The best shape of cluster for the spinless t–V model on the square lattice at n = 1/2

Spinless fermions move on an infinite two-dimensional lattice. The bond vectors, in the lattice basis, are (1,0), (0,1). Each site has four bonds.

  H = Σ_bonds [−t T_ij + V q_i q_j],

with T_ij = c†_i c_j + h.c. and q_i = n_i − ½. Here t = 1 and V = 3. There are n = 1/2 fermions per site, and e is the ground-state energy per site.

Which of these clusters of seven sites gives the highest lower bound on e? Sites are named by position, so 10 is the site at (1,0).
  (a) 01 02 03 10 11 13 21
  (b) 01 02 03 10 11 21 22
  (c) 02 10 11 12 13 22 32
  (d) 02 03 10 11 12 22 23
  (e) 00 01 02 11 20 21 22
  (f) 01 02 03 10 11 12 21
  (g) 00 01 02 10 11 12 20
  (h) 01 02 10 11 12 20 21
  (i) 00 01 02 10 11 12 21

Bounds are rounded outwards (lower ones down, upper ones up). Gaps come from the printed numbers.

Averaging a ground state over the lattice's symmetries keeps its energy and gives equivalent terms equal means. So if a cluster operator h has the same total coefficient, for each type of term, as one cell of H, then e = ⟨h⟩, which is at least the lowest level λ of h over all sectors of particle number. Particle–hole symmetry makes a chemical potential unnecessary. A cluster's means refer to the lowest state of h, or to a mixture if there are several. A cell has two bonds, so with the sites numbered as listed, equal weights are:
cluster | bonds | shape | weight of a bond | of a site
(a) | 12 15 23 36 45 57 | tree | 1/3 | 1/7
(b) | 12 15 23 45 56 67 | tree | 1/3 | 1/7
(c) | 14 23 34 45 46 67 | tree | 1/3 | 1/7
(d) | 12 15 34 45 56 67 | tree | 1/3 | 1/7
(e) | 12 23 24 46 56 67 | tree | 1/3 | 1/7
(f) | 12 15 23 26 45 56 57 | 4-ring, three dangling sites | 2/7 | 1/7
(g) | 12 14 23 25 36 45 47 56 | two 4-rings, one dangling site | 1/4 | 1/7
(h) | 12 14 25 34 36 45 47 67 | two 4-rings | 1/4 | 1/7
(i) | 12 14 23 25 36 45 56 57 | two 4-rings, one dangling site | 1/4 | 1/7

Upper bounds come from trial states. Uncorrelated sites, filled at random, have energy 0. A Hartree–Fock state in a doubled cell (densities that differ by up to 0.92 on equivalent sites) gives e ≤ −1.7067. Separate strips holding 9/10 of the bonds, in matrix-product states of bond dimension 50, give e ≤ −1.5636. A gap is the distance from a lower bound to −1.7067, relative to the energy 1.7067 gained over the uncorrelated sites.

N lists the particle numbers in one optimal mixture, with uncertified probabilities.
cluster | equal weights | optimized weights | gap | N | seconds
(a) | −2.1465 | −1.9903 | 17% | 2 (0.03), 3 (0.47), 4 (0.47), 5 (0.03) | 0.1
(b) | −2.1869 | −1.9767 | 16% | 2 (0.03), 3 (0.47), 4 (0.47), 5 (0.03) | 0.1
(c) | −2.1257 | −1.8399 | 7.8% | 2 (0.07), 3 (0.43), 4 (0.43), 5 (0.07) | <0.1
(d) | −2.2183 | −1.9709 | 15% | 3 (0.50), 4 (0.50) | <0.1
(e) | −1.9941 | −1.9633 | 15% | 2 (0.50), 5 (0.50) | <0.1
(f) | −1.8854 | −1.8197 | 6.6% | 2 (0.49), 3 (0.01), 4 (0.01), 5 (0.49) | 0.1
(g) | −1.9129 | −1.8408 | 7.9% | 3 (0.499), 4 (0.499), others (0.002) | 0.2
(h) | −1.9142 | −1.8052 | 5.8% | 2 (0.04), 3 (0.46), 4 (0.46), 5 (0.04) | <0.1
(i) | −1.9046 | −1.7900 | 4.9% | 2 (0.02), 3 (0.48), 4 (0.48), 5 (0.02) | 0.2

Cluster (i) is best after optimization, while with equal weights (f) is best. Reweighting helps (c) most, by 0.2858.

The weights of (a) round to
  h = −0.25 T_12 − 0.44 T_15 − 0.03 T_36 − 1.28(T_45 + T_57)/2 − 0.14 q_1 q_2 + 3.29 q_1 q_5 + 0.26 q_2 q_3 − 0.01 q_3 q_6 + 2.6(q_4 q_5 + q_5 q_7)/2.
With 0, 1, 2, … fermions the lowest levels are about 1.50, −1.86, −1.989, −1.991, −1.991, −1.989, −1.86, 1.50. The proved minimum gives e ≥ −1.9908. A separate certificate, not shown, has less rounded coefficients, and its own minimum over all particle numbers gives −1.9903.

The weights of (h) round to
  h = −0.48(T_12 + T_25 + T_36 + T_67)/4 − 1.52(T_14 + T_34 + T_45 + T_47)/4 − 0.1(q_1 q_2 + q_2 q_5 + q_3 q_6 + q_6 q_7)/4 + 6.1(q_1 q_4 + q_3 q_4 + q_4 q_5 + q_4 q_7)/4.
The levels are about 1.50, −1.779, −1.804, −1.805, −1.805, −1.804, −1.779, 1.50. The proved minimum gives e ≥ −1.8053. A separate certificate with less rounded coefficients gives −1.8052.

For (i), h is the sum over rows of the coefficient times the average of the operators.
operators | equal share | mean at equal shares (uncertified) | optimized coefficient, rounded
T_ij, total −2:
  T_12, T_23 | 1/4 | 0.38 | −0.27
  T_14, T_36 | 1/4 | 0.53 | −0.33
  T_25 | 1/8 | 0.14 | −0.4
  T_45, T_56 | 1/4 | 0.27 | −0.59
  T_57 | 1/8 | 0.45 | −0.41
q_i q_j, total 6:
  q_1 q_2, q_2 q_3 | 1/4 | −0.19 | 1.17
  q_1 q_4, q_3 q_6 | 1/4 | −0.22 | −1.16
  q_2 q_5 | 1/8 | −0.17 | 2.38
  q_4 q_5, q_5 q_6 | 1/4 | −0.18 | 3.3
  q_5 q_7 | 1/8 | −0.22 | 0.31
The levels are about 1.50, −1.73, −1.790, −1.790, −1.790, −1.790, −1.73, 1.50. The proved minimum gives e ≥ −1.7900. Equal weights let ⟨T_14⟩ exceed ⟨T_25⟩ by 0.39, and the optimum brings both to about 0.29.

The gap 0.0833 of (i) splits among the terms of H by the difference of their uncertified means:
term | coefficient per site | mean in the bound | in the best trial state | part of the gap
T_ij | −2 | 0.28702 | 0.19356 | 0.187
q_i q_j | 6 | −0.20265 | −0.21994 | −0.104

Two shapes can share H, each adding its own λ. Pairing (i) with (a), (b), (c), (d), (e), (f), (g) or (h) gains nothing at this precision.

Result: −1.7900 ≤ e ≤ −1.7067, a gap of 4.9%. The lower bound comes from cluster (i), as worked above.

With V tripled, the optimized bounds become (a) −4.6671, (b) −4.6589, (c) −4.6147, (d) −4.6535, (e) −4.6610, (f) −4.6110, (g) −4.6141, (h) −4.6098 and (i) −4.5930, so the lead is unchanged.